Smearing bounds for an electron gas in two bands

Point charges Z fill space on a rigid background of charge density −3/(4πr_s³), with Coulomb forces, in Hartree units. We bound the ground-state energy per particle, ε, at r_s = 0.2, 1.5, 20 and 40.

Species | Fixed share | Z | Principal masses | Statistics
A | 0.9 | 1 | 1 | Fermi, eight flavours
B | 0.1 | 1 | 3, 3, 6 | Fermi, twelve flavours

Bounds are rounded outwards (lower ones down, upper ones up) unless marked ≈, and each species' trial energy is rounded up. Gaps come from the printed numbers.

Following Lieb and Narnhofer, smear each charge over a radius R, with a share Q(y) of it within yR. By Newton's theorem that lowers the repulsion, and with the self-energies Z²α/R added the electrostatic energy is positive. Here α = (1 + ∫₀¹Q²/y² dy)/2. The background costs ZβR²/(2r_s³) more, with β = ∫₀¹y² dQ. The best R = r_s∛(Zα/β) bounds the potential energy by −cZ^(5/3)/r_s, where c = (3/2)∛(α²β).

(a) The density ∝ y³(1 + 3y³)(1 − y³) has Q = (6/5)y⁶ + (8/5)y⁹ − (9/5)y¹², so Q²/y² = (36/25)y¹⁰ + (96/25)y¹³ − (44/25)y¹⁶ − (144/25)y¹⁹ + (81/25)y²². Then 2α = 1 + 36/275 + 48/175 − 44/425 − 36/125 + 81/575 = 4344948/3763375, and β = 9/10 + 72/55 − 54/35 = 513/770. So ∛(α/β) = 0.9533 and c ≤ 0.9083.

(b) The density ∝ y(1 + 2y²)(1 − y) has Q = (105/41)y⁴ − (84/41)y⁵ + (140/41)y⁶ − (120/41)y⁷, so Q²/y² = (11025/1681)y⁶ − (17640/1681)y⁷ + (36456/1681)y⁸ − (48720/1681)y⁹ + (39760/1681)y¹⁰ − (33600/1681)y¹¹ + (14400/1681)y¹². Then 2α = 1 + 1575/1681 − 2205/1681 + 12152/5043 − 4872/1681 + 39760/18491 − 2800/1681 + 14400/21853 = 923167/721149, and β = 70/41 − 60/41 + 105/41 − 280/123 = 65/123. So ∛(α/β) = 1.066 and c ≤ 0.9007.

(c) The density ∝ y(1 + 4y²)(1 − y⁵) has Q = (99/175)y⁴ + (264/175)y⁶ − (44/175)y⁹ − (144/175)y¹¹, so Q²/y² = (9801/30625)y⁶ + (52272/30625)y⁸ + (69696/30625)y¹⁰ − (8712/30625)y¹¹ − (1056/625)y¹³ − (76032/30625)y¹⁵ + (1936/30625)y¹⁶ + (12672/30625)y¹⁸ + (20736/30625)y²⁰. Then 2α = 1 + 9801/214375 + 5808/30625 + 6336/30625 − 726/30625 − 528/4375 − 4752/30625 + 1936/520625 + 12672/581875 + 6912/214375 = 3324882/2769725, and β = 66/175 + 198/175 − 36/175 − 1584/2275 = 276/455. So ∛(α/β) = 0.9965 and c ≤ 0.9036.

The uniform ball has α = β = 3/5 and c = 9/10, the best of these. Ideal Fermi seas, with the masses' geometric mean, bound the kinetic energy by (0.9 × 0.40876 + 0.1 × 0.019074)/r_s² ≈ 0.36979/r_s². From above, fermions take the best of a Fermi sea, a polarized one and a polarized determinant of Gaussians on a bcc lattice. The species are either mixed but independent, or apart in neutral domains, and the table has each one's energy per particle.

r_s | 0.2 | 1.5 | 20 | 40
ε ≥, (a) | 4.703 | −0.4412 | −0.04450 | −0.02248
ε ≥, (b) | 4.741 | −0.4362 | −0.04412 | −0.02229
ε ≥, (c) | 4.726 | −0.4381 | −0.04426 | −0.02236
ε ≥, uniform balls | 4.744 | −0.4357 | −0.04408 | −0.02227
A mixed | 8.826 (sea) | −0.0041 (sea) | −0.02738 (crystal) | −0.01600 (crystal)
B mixed | −0.102 (sea) | −0.1421 (crystal) | −0.01798 (crystal) | −0.00940 (crystal)
ε ≤, mixed | 7.934 | −0.0179 | −0.02644 | −0.01534
A apart | 9.520 (sea) | 0.0025 (sea) | −0.02805 (crystal) | −0.01646 (crystal)
B apart | 0.966 (sea) | −0.1745 (polarized) | −0.03594 (crystal) | −0.01927 (crystal)
ε ≤, apart | 8.665 | −0.0152 | −0.02883 | −0.01674
best gap/(0.9/r_s) | 71% | 70% | 34% | 25%